Is there a gap in a chain of 3 species with biased exchange?

Each site of an infinite chain has the states |0⟩, |1⟩, |2⟩, and H = Σhᵢ, where hᵢ acts on 2 consecutive sites as 3P₁ + P₂, with orthogonal projectors on
P₁: |01⟩ − 2|10⟩
P₂: |12⟩ − 2|21⟩
Bound Δ, the infimum of the positive spectrum over all finite defects and domain walls between zero-energy states.

Lower bounds on the levels εₘ are rounded down.

The moves conserve the counts N(1) and N(2). Up to period 3, the repeating patterns on which no term acts are 0, 1, 2, 02, 002 and 022.

On 3 sites, h₁+h₂ splits the strings on which it acts into connected classes:
001 010 100 (and 1 more with this spectrum): [[3,−6,0], [−6,15,−6], [0,−6,12]]/5, eigenvalues 0, 9/5, 21/5
012 021 102: [[4,−2,−6], [−2,4,0], [−6,0,12]]/5, characteristic polynomial x(25x² − 100x + 72), eigenvalues 0, (10 − 2√7)/5, (10 + 2√7)/5
112 121 211 (and 1 more with this spectrum): [[1,−2,0], [−2,5,−2], [0,−2,4]]/5, eigenvalues 0, 3/5, 7/5
120 201 210: [[1,0,−2], [0,3,−6], [−2,−6,16]]/5, characteristic polynomial x(25x² − 100x + 27), eigenvalues 0, (10 − √73)/5, (10 + √73)/5

On 4 sites, h₁+h₂+h₃ has these lowest classes:
1120 1201 1210 2011 2101 2110: [[1,0,−2,0,0,0], [0,4,−6,0,−2,0], [−2,−6,17,0,0,−2], [0,0,0,3,−6,0], [0,−2,0,−6,19,−6], [0,0,−2,0,−6,16]]/5, characteristic polynomial x(625x⁵ − 7500x⁴ + 30350x³ − 46320x² + 19713x − 2052), eigenvalues 0, 0.155, 0.435, 2.50, 3.86, …
1200 2001 2010 2100: [[1,0,0,−2], [0,3,−6,0], [0,−6,15,−6], [−2,0,−6,16]]/5, characteristic polynomial x(25x³ − 175x² + 291x − 45), eigenvalues 0, 0.172, 2.32, 4.50
1220 2120 2201 2210: [[1,−2,0,0], [−2,5,0,−2], [0,0,3,−6], [0,−2,−6,16]]/5, characteristic polynomial x(25x³ − 125x² + 123x − 15), eigenvalues 0, 0.142, 1.14, 3.72

Lower bounds. Let εₘ be the least nonzero level of m consecutive terms with open ends. Terms more than 1 apart commute, so their products are ≥ 0, and ‖h‖ ≤ 3. Squaring the block and adding its translates, as Knabe did, then gives Δ ≥ (mεₘ − 3)/(m − 1), which no length below makes positive. A semidefinite program also looks for a γ for which H² − γH splits into positive m-term pieces and positive distant products, so Δ ≥ γ.
m | largest matrix | εₘ ≥ | in the class of | unknowns in the program | γ | seconds
2 | 3 | 0.2911 | 120 | 2 | none | 0.01
3 | 6 | 0.1418 | 1220 | 18 | none | 0.02
4 | 10 | 0.0510 | 12200 | 120 | none | 0.05
5 | 20 | 0.0291 | 122200 | – | not run | 0.06
6 | 35 | 0.0112 | 1222000 | – | not run | 0.1
7 | 70 | 0.00681 | 12222000 | – | not run | 0.4

Upper bounds. H maps a finite defect in such patterns only to other shapes and positions of it, and any positive level among these is at least Δ (z is the Bloch phase per step, tried at ±1). A search of hundreds of defects for low levels gave these examples:
- …000 1 000… only hops, in steps of 1. On it 5H = 15 − 6z − 6z⁻¹. At z = 1 this is 3/5.
- …111 2 111… only hops, in steps of 1. On it 5H = 5 − 2z − 2z⁻¹. At z = 1 this is 1/5.
- …0202 1 0202… and …2020 1 2020… form a closed class, which travels in steps of 2. On it 5H = [[16,−2−6z⁻¹], [−2−6z,4]]. Its rank is 1 at z = 1, with null vector (1, 2), but 2 at z = −1. So a band rises continuously from zero, as about 0.48 times the squared change in wave number.

Hence Δ = 0, and no block of any length could give a positive bound.